Contact wells on a ring

(a) A particle on a ring of length 4 has H = −d²/dx² − Σgᵢδ(x − xᵢ) (ħ²/2m = 1), with g = (1/2, −1/2, 3/2) at the points 0, 2, 3. Enclose the lowest energy E₀.
(b) As in (a), with g = (1/2, −3/2, 3/2).
(c) As in (a), with g = (1/2, −2, 3/2).

Bounds are rounded outwards (lower ones down, upper ones up). Gaps and percentages come from the rounded numbers as printed.

(a) At fixed values v on the wells, the least ∫(ψ′² + κ²ψ²) is κv·Mv. A stretch of length L adds coth κL to M's diagonal at both ends and −1/sinh κL between them. So E₀ ≥ −κ² exactly when κM − diag g ≥ 0, and as no off-diagonal entry is positive it is enough that κ(Mv)ᵢ ≥ gᵢvᵢ for one positive v. Rational e^κ makes M rational.

κ = ln 4 gives (coth, 1/sinh) = (17/15, 8/15) for L = 1 and (257/255, 32/255) for L = 2. With v = (1, 1, 1),
  (126/85) ln 4 ≥ 1/2, as (Mv)₁ = 182/85 − 32/255 − 8/15 = 126/85
  (126/85) ln 4 ≥ −1/2, as (Mv)₂ = −32/255 + 182/85 − 8/15 = 126/85
  (6/5) ln 4 ≥ 3/2, as (Mv)₃ = −8/15 − 8/15 + 34/15 = 6/5
so E₀ ≥ −ln²4 > −1.922.

κ = ln(7/3) gives (coth, 1/sinh) = (29/20, 21/20) for L = 1 and (1241/1160, 441/1160) for L = 2. With v = (9, 6, 14),
  (6609/1160) ln(7/3) ≥ 9/2, as (Mv)₁ = 26307/1160 − 1323/580 − 147/10 = 6609/1160
  −(3483/1160) ln(7/3) ≥ −3, as (Mv)₂ = −3969/1160 + 8769/580 − 147/10 = −3483/1160
  (497/20) ln(7/3) ≥ 21, as (Mv)₃ = −189/20 − 63/10 + 203/5 = 497/20
so E₀ ≥ −ln²(7/3) > −0.718.

κ = ln(9/4) gives (coth, 1/sinh) = (97/65, 72/65) for L = 1 and (6817/6305, 2592/6305) for L = 2. Then v = (2, 1, 3) has Mv = (8908/6305, −1982/1261, 366/65), and κv·Mv = (17816/6305 − 1982/1261 + 1098/65) ln(9/4) < 2 − 1/2 + 27/2 = Σgv². So E₀ ≤ −ln²(9/4) < −0.657.

So −0.718 ≤ E₀ ≤ −0.657, a gap of 8.8% of |E₀|. Numerically (uncertified) E₀ ≈ −0.6959. On the same scale the lower bounds −1.922 and −0.718 miss it by 176% and 3.2%, and the upper by 5.6%.

(b) κ = ln 4 gives (coth, 1/sinh) = (17/15, 8/15) for L = 1 and (257/255, 32/255) for L = 2. With v = (1, 1, 1),
  (126/85) ln 4 ≥ 1/2, as (Mv)₁ = 182/85 − 32/255 − 8/15 = 126/85
  (126/85) ln 4 ≥ −3/2, as (Mv)₂ = −32/255 + 182/85 − 8/15 = 126/85
  (6/5) ln 4 ≥ 3/2, as (Mv)₃ = −8/15 − 8/15 + 34/15 = 6/5
so E₀ ≥ −ln²4 > −1.922.

κ = ln(9/4) gives (coth, 1/sinh) = (97/65, 72/65) for L = 1 and (6817/6305, 2592/6305) for L = 2. With v = (2, 1, 3),
  (8908/6305) ln(9/4) ≥ 1, as (Mv)₁ = 32452/6305 − 2592/6305 − 216/65 = 8908/6305
  −(1982/1261) ln(9/4) ≥ −3/2, as (Mv)₂ = −5184/6305 + 16226/6305 − 216/65 = −1982/1261
  (366/65) ln(9/4) ≥ 9/2, as (Mv)₃ = −144/65 − 72/65 + 582/65 = 366/65
so E₀ ≥ −ln²(9/4) > −0.658.

κ = ln 2 gives (coth, 1/sinh) = (5/3, 4/3) for L = 1 and (17/15, 8/15) for L = 2. Then v = (1, 1, 2) has Mv = (−2/5, −2/5, 4), and κv·Mv = (−2/5 − 2/5 + 8) ln 2 < 1/2 − 3/2 + 6 = Σgv². So E₀ ≤ −ln²2 < −0.480.

So −0.658 ≤ E₀ ≤ −0.480, a gap of 30% of |E₀|. Numerically (uncertified) E₀ ≈ −0.6029. On the same scale the lower bounds −1.922 and −0.658 miss it by 219% and 9.1%, and the upper by 20%.

(c) κ = ln 4 gives (coth, 1/sinh) = (17/15, 8/15) for L = 1 and (257/255, 32/255) for L = 2. With v = (1, 1, 1),
  (126/85) ln 4 ≥ 1/2, as (Mv)₁ = 182/85 − 32/255 − 8/15 = 126/85
  (126/85) ln 4 ≥ −2, as (Mv)₂ = −32/255 + 182/85 − 8/15 = 126/85
  (6/5) ln 4 ≥ 3/2, as (Mv)₃ = −8/15 − 8/15 + 34/15 = 6/5
so E₀ ≥ −ln²4 > −1.922.

κ = ln(11/5) gives (coth, 1/sinh) = (73/48, 55/48) for L = 1 and (7633/7008, 3025/7008) for L = 2. With v = (9, 4, 14),
  (40099/7008) ln(11/5) ≥ 9/2, as (Mv)₁ = 54873/2336 − 3025/1752 − 385/24 = 40099/7008
  −(66481/7008) ln(11/5) ≥ −8, as (Mv)₂ = −9075/2336 + 6097/584 − 385/24 = −66481/7008
  (443/16) ln(11/5) ≥ 21, as (Mv)₃ = −165/16 − 55/12 + 511/12 = 443/16
so E₀ ≥ −ln²(11/5) > −0.622.

κ = ln 2 gives (coth, 1/sinh) = (5/3, 4/3) for L = 1 and (17/15, 8/15) for L = 2. Then v = (2, 1, 3) has Mv = (16/15, −34/15, 6), and κv·Mv = (32/15 − 34/15 + 18) ln 2 < 2 − 2 + 27/2 = Σgv². So E₀ ≤ −ln²2 < −0.480.

So −0.622 ≤ E₀ ≤ −0.480, a gap of 25% of |E₀|. Numerically (uncertified) E₀ ≈ −0.5707. On the same scale the lower bounds −1.922 and −0.622 miss it by 237% and 9.0%, and the upper by 16%.